Weighted clusters for the spin-1/2 XY model on the breathing pyrochlore lattice, J = (−1, −0.6), Δ = 0

Spins 1/2 sit on the infinite breathing pyrochlore lattice. Its 3D cell has four sites (A1 to A4), and A2(0,0,1) is A2 shifted by (0,0,1) cells. Each cell's twelve bonds form two symmetry classes:
class 1, J₁ = −1: A1–A2, A1–A3, A1–A4, A2–A3, A2–A4, A3–A4 (making tetrahedra)
class 2, J₂ = −0.6: A1–A2(0,0,1), A1–A3(0,−1,0), A1–A4(−1,0,0), A2–A3(0,−1,−1), A2–A4(−1,0,−1), A3–A4(−1,1,0) (making tetrahedra)
H = Σ J (SˣᵢSˣⱼ + SʸᵢSʸⱼ + Δ SᶻᵢSᶻⱼ) counts each bond once, with Δ = 0 and ħ = 1. Bound the ground-state energy per site, e.

Bounds are rounded outwards (lower ones down, upper ones up). Gaps and percentages come from the printed numbers.

Let t₁, t₂ be the means of ⟨SˣSˣ + SʸSʸ⟩ over each class and z₁, z₂ those of ⟨SᶻSᶻ⟩ over each class. Then e = −1.5 t₁ − 0.9 t₂. One bond splits by its total Sᶻ, with levels −0.5, 0.5, 0 in class 1; −0.3, 0.3, 0 in class 2. Term by term, e ≥ −(3/2) × 0.5 − (3/2) × 0.3 = −1.2000.

Any state bounds e from above. These repeat a unit along the given cell vectors, perhaps with commuting or disjoint gates on top, so that interval arithmetic can evaluate them on the infinite lattice.
optimized unit | repeated by | e ≤
four unentangled spins | (1,0,0) (0,1,0) (0,0,1) | −0.6 + 10⁻⁶
four spins with 12 commuting gates exp(−iθSᶻSᶻ), one a bond, in local axes | (1,0,0) (0,1,0) (0,0,1) | −0.6415
one 16-site cluster | (1,1,1) (1,0,2) (1,−1,−1) | −0.6363
one 16-site cluster joined by three 4-site gates | (1,1,1) (1,0,2) (1,−1,−1) | −0.6429

For Anderson's cluster bound, spread one cell's total couplings, −6 for t₁, −3.6 for t₂, 0 for z₁ and 0 for z₂, over the matching terms in a cluster, to make an operator W. Averaged over its symmetry copies, ⟨W⟩ = 4e in the ground state, so e ≥ λ/4 for its lowest eigenvalue λ. The weights can be tuned, and other terms added with weights that cancel over equivalent places, since neither changes that average. These are six of 46 clusters tried with tuned weights, each the best trade-off of bound and simplicity in its size range, except III, picked as a weaker contrast:
I, a class-1 triangle with two of its ten neighbours: A1, A2, A4, A1(0,0,−1), A4(−1,0,−1)
II, A1 with its six neighbours: A1, A2, A3, A4, A2(0,0,1), A3(0,−1,0), A4(−1,0,0)
III, a class-1 bond with four of its eight neighbours and two further sites: A1, A2, A3, A4, A1(0,0,−1), A2(0,0,1), A3(1,−1,0), A4(−1,1,0)
IV, A1 with its six neighbours and two further sites: A1, A2, A3, A4, A2(0,0,1), A3(0,−1,0), A4(−1,0,0), A3(0,−1,−1), A4(−1,0,−1)
V, a class-1 bond with its eight neighbours and two further sites: A1, A2, A3, A4, A1(0,0,−1), A2(0,0,1), A3(1,−1,0), A4(−1,1,0), A3(0,−1,0), A4(−1,0,0), A3(0,−1,−1), A4(−1,0,−1)
VI, a class-2 bond with its eight neighbours and four further sites: A1, A2(0,0,1), A3(0,−1,0), A4(−1,0,0), A2, A1(0,0,1), A3, A4, A3(0,0,1), A4(0,0,1), A3(0,−1,1), A3(0,−1,−1), A4(−1,0,1), A4(−1,0,−1)

The table has certified lower bounds on e, with the number of free weights in brackets. The gap is from a row's best bound to the best trial state's energy, relative to that energy's magnitude, 0.6429.
cluster | sites | bonds by class | equal weights | tuned weights | added pair terms | added four-site terms | gap | seconds
I | 5 | 3+3 | −0.7586 | −0.7342 (4) | none free | none free | 14% | <0.1
II | 7 | 6+6 | −0.7203 | −0.6923 (4) | none free | −0.6922 (6) | 7.7% | 0.3
III | 8 | 6+4 | −0.7131 | −0.7131 (2) | none free | −0.7131 (4) | 11% | 0.6
IV | 9 | 6+9 | −0.7138 | −0.6806 (16) | −0.6788 (28) | not run | 5.6% | 1
V | 12 | 6+14 | −0.7013 | −0.6729 (12) | −0.6694 (30) | not run | 4.1% | 6
VI | 14 | 12+12 | −0.7058 | −0.6688 (14) | −0.6660 (28) | not run | 3.6% | 30
On VI, tuned weights close 59% of the gap from −0.7058 and added pair terms 4.5%. The 7 sites of II beat the 8 of III by 0.0209.

Number the sites of V from 1 to 12. Each row's terms share its weight evenly.
for | terms | equal weight | mean in a ground state of that W | tuned weight
t₁ | 1–2 | −1 | 0.302 | −4.28
t₁ | 1–3, 1–4, 2–3, 2–4 | −4 | 0.307 | −2.26
t₁ | 3–4 | −1 | 0.314 | 0.54
t₂ | 1–6, 2–5 | −18/35 | 0.221 | −1.41
t₂ | 1–9, 1–10, 2–11, 2–12 | −36/35 | 0.221 | −2.82
t₂ | 3–8, 4–7 | −18/35 | 0.236 | −0.7
t₂ | 5–11, 5–12, 6–9, 6–10 | −36/35 | 0.323 | 0.89
t₂ | 9–10, 11–12 | −18/35 | 0.323 | 0.44
z₁ | 1–2 | 0 | −0.054 | −2.8
z₁ | 1–3, 1–4, 2–3, 2–4 | 0 | −0.059 | 1.74
z₁ | 3–4 | 0 | −0.065 | 1.06
z₂ | 1–6, 2–5 | 0 | −0.016 | −0.2
z₂ | 1–9, 1–10, 2–11, 2–12 | 0 | −0.016 | −0.4
z₂ | 3–8, 4–7 | 0 | −0.025 | −0.55
z₂ | 5–11, 5–12, 6–9, 6–10 | 0 | −0.073 | 0.77
z₂ | 9–10, 11–12 | 0 | −0.073 | 0.38
Equal weights let t₂ be 0.221 on 1–9 but 0.323 on the equivalent 9–10. Tuning gives these two terms the weights −0.71 and 0.22, and both means become 0.264 in a mixture of the tuned W's lowest states. For total Sᶻ = 0, 1, 2, 3, 4, W's lowest levels are −2.6925, −2.6695, −2.5976, −2.4543, −2.1912, and no other sector goes below the least of them. With these rounded weights, interval Cholesky factorization proves W ≥ −2.6926, so e ≥ −0.6732. The table's −0.6729 comes from a separate certificate, with the weights tuned to seven decimals.

That optimum still tells apart operators that the lattice makes equivalent. Added terms equalize the set below, the best of up to four tried, using three of the 18 further free weights.
added terms | mean beforehand | weight
Sᶻ₁Sᶻ₇, Sᶻ₁Sᶻ₈, Sᶻ₂Sᶻ₇, Sᶻ₂Sᶻ₈ | −0.003 | 0.952
Sᶻ₁Sᶻ₁₁, Sᶻ₁Sᶻ₁₂, Sᶻ₂Sᶻ₉, Sᶻ₂Sᶻ₁₀ | −0.012 | −0.138
Sᶻ₃Sᶻ₅, Sᶻ₄Sᶻ₅, Sᶻ₃Sᶻ₆, Sᶻ₄Sᶻ₆ | −0.014 | −0.556
Sᶻ₃Sᶻ₁₀, Sᶻ₃Sᶻ₁₂, Sᶻ₄Sᶻ₉, Sᶻ₄Sᶻ₁₁ | −0.014 | −0.258
The 16 earlier weights are now −4.463, −1.167, −0.37, −2.1, −2.728, −0.233, 1.097, 0.364, −2.818, 2.84, −0.022, −0.99, −0.055, −0.066, 0.826, 0.285. With this rounding, W ≥ −2.6866, so e ≥ −0.6717, a gain of 0.0015. The table's −0.6694 comes from a separate certificate, with all 30 free weights tuned to seven decimals.

The best lower bound is the table's entry for VI with added pair terms, whose certificate isn't printed. So −0.6660 ≤ e ≤ −0.6429, which is 0.0429 to 0.0660 below the unentangled state's −0.6. Quantum Monte Carlo on 864 sites at temperature 1/40 gives an uncertified −0.6452 ± 0.0002, 90% of the way from the lower bound to the upper.
uncertified mean | optimum of cluster VI | best trial state | difference × coefficient in e
t₁ | 0.2887 | 0.2820 | 0.0101
t₂ | 0.2587 | 0.2444 | 0.0129
z₁ | −0.0411 | −0.0366 | 0.0000
z₂ | −0.0236 | −0.0180 | 0.0000
The last column adds up to 0.0230, which differs from cluster VI's gap of 0.0231 owing to rounding.

Retuning cluster V, without added terms, at other values of Δ gives these bounds, beside its uncertified means:
Δ | e ≥ | t₁ | t₂ | z₁ | z₂
−0.6 | −0.7298 | 0.29 | 0.25 | −0.05 | −0.03
−0.4 | −0.7100 | 0.29 | 0.26 | −0.05 | −0.03
−0.2 | −0.6909 | 0.29 | 0.26 | −0.04 | −0.03
0.2 | −0.6559 | 0.29 | 0.27 | −0.04 | −0.03
0.4 | −0.6399 | 0.29 | 0.27 | −0.04 | −0.02
0.8 | −0.6118 | 0.28 | 0.27 | −0.03 | −0.02
Used as a trial state at another Δ, the original ground state has energy e + (−1.5 z₁ − 0.9 z₂)(Δ), which can't be below that row's bound. Since e ≤ −0.6429, Δ = 0.8 gives 1.5 z₁ + 0.9 z₂ ≤ (−0.6118 + 0.6429)/(−0.8) ≤ −0.038 and Δ = −0.6 gives 1.5 z₁ + 0.9 z₂ ≥ (−0.7298 + 0.6429)/0.6 ≥ −0.145.